O(5) quantum rotors on the four-dimensional hypercubic lattice

Each site of the infinite four-dimensional hypercubic lattice has a unit vector n with 5 components, whose squared angular momentum L² has levels l(l + 3). A site has 8 neighbours.
H = ½ Σ L_i² − 3 Σ_⟨ij⟩ n_i·n_j.
Bound the ground-state energy per site, e.

Bounds are rounded outwards (lower ones down, upper ones up). Gaps come from the printed bounds.

Write the coupling as −12n·γn, where the matrix γ has 1/8 on bonds. Then −1 ≤ γ ≤ 1, and dropping L² gives e ≥ −12. Next give each bond the share |γ_ij| of its ends' kinetic energy. Its ground state is rotation invariant, and there it is |γ_ij| times the pendulum L² − 24 cos θ, with cos θ = n_i·n_j, which is tridiagonal on the zonal harmonics C_l, since cos θ C_l = ((l + 3)C_(l+1) + l C_(l−1))/(2l + 3). Its off-diagonal entries are negative, so putting any positive numbers in place of the C_l bounds it by the least ratio of a row's value to its C_l. Successive ratios C_l/C_(l−1) = 0.526, 0.391, 0.297, 0.231, 0.185, 0.184, 1, 1, … give at least −12.64. The shares add up to ½ per site, so e ≥ −6.320.

Completing a square gives L_i² ≥ div F_i − F_i² for any tangent field F_i. For a matrix B = b(γ), let F_i be the part of (Bn)_i tangent to the sphere, and s = n_i·(Bn)_i. Then L_i² ≥ 4(B_ii − s) + s² − (Bn)_i², and s² − 4s ≥ −4. What is left of H is a quadratic form in unit vectors, which its extreme eigenvalue bounds, so
e ≥ 2 tr b − 2 − ½ max(b² + 24γ),
with the trace taken per site and the maximum over −1 ≤ γ ≤ 1. Closed walks give tr γ² = 8/8² = 1/8, tr γ⁴ = 168/8⁴ and tr γ⁶ = 5120/8⁶, while tr γ = tr γ³ = tr γ⁵ = 0.
b = 4.11 − 2.92γ has tr b = 4.11 and b² + 24γ = 16.8921 − 0.0024γ + 8.5264γ² ≤ 25.421, so e ≥ −6.491.
b = 4.89 − 2.76γ − 1.79γ² has tr b = 4.66625 and b² + 24γ = 23.9121 − 2.9928γ − 9.8886γ² + 9.8808γ³ + 3.2041γ⁴ ≤ 24.116, so e ≥ −4.726.
b = 4.9 − 2.45γ − 1.35γ² − 0.93γ³ has tr b = 4.73125 and b² + 24γ = 24.01 − 0.01γ − 7.2275γ² − 2.499γ³ + 6.3795γ⁴ + 2.511γ⁵ + 0.8649γ⁶ ≤ 24.029, so e ≥ −4.552.
The spherical model's b = √(24 − 24γ) has tr b ≥ 4.8104 by Gauss quadrature, so e ≥ −4.380, which is the spin-wave energy less 2, but for rounding and the error of that quadrature.

From above, independent rotors with |ψ|² = exp(κ cos θ) have ⟨cos θ⟩ = m(κ) = I_(5/2)(κ)/I_(3/2)(κ) and energy ½κm − 12m². At κ = 7.9, m = 0.7652 and e ≤ −4.003. If |ψ|² is the distribution of the directions of correlated Gaussian vectors, the bound is only −3.251.

The table collects the lower bounds, by the degree of b. Gaps to −4.003 are relative to the best trial state's |e|, 4.003.
method | e ≥ | gap | seconds
single bonds | −6.320 | 58% | –
degree 1 | −6.491 | 62% | 0.006
degree 2 | −4.726 | 18% | 0.008
degree 3 | −4.552 | 14% | 0.008
degree 5 | −4.411 | 10% | 0.02
degree 8 | −4.384 | 9.5% | 0.07
square root | −4.380 | 9.4% | 0.09
So −4.380 ≤ e ≤ −4.003. Second-order perturbation theory gives −(4 × 9)/20 ≈ −1.800, above a trial state. Spin waves give −12 + 2 × 4.811 ≈ −2.38, above a trial state.
The structure factor S(k) averages to n² = 1 over the zone. For k ≠ 0, reflection positivity caps each component's susceptibility at 1/ε, with ε = 24(1 − γ(k)), and its double commutator with H is 4/5. So S(k) ≤ ½√(20/ε), whose average is at most ½√20 × 0.219. The rest, at least 0.51, must sit at k = 0, which proves long-range order.

With N components, the coupling scaled as N(N − 1), and the better lower bound's gap relative to the size of the upper bound:
N | factor | e ≥ (bonds) | e ≥ (square root) | e ≤ | state | gap
2 | 0.1 | −0.688 | −0.565 | −0.484 | product | 17%
3 | 0.3 | −1.966 | −1.466 | −1.306 | product | 12%
9 | 3.6 | −22.25 | −14.70 | −13.63 | product | 7.9%
16 | 12 | −73.32 | −47.15 | −44.15 | product | 6.8%
32 | 49.6 | −300.64 | −190.21 | −181.64 | Gaussian | 4.7%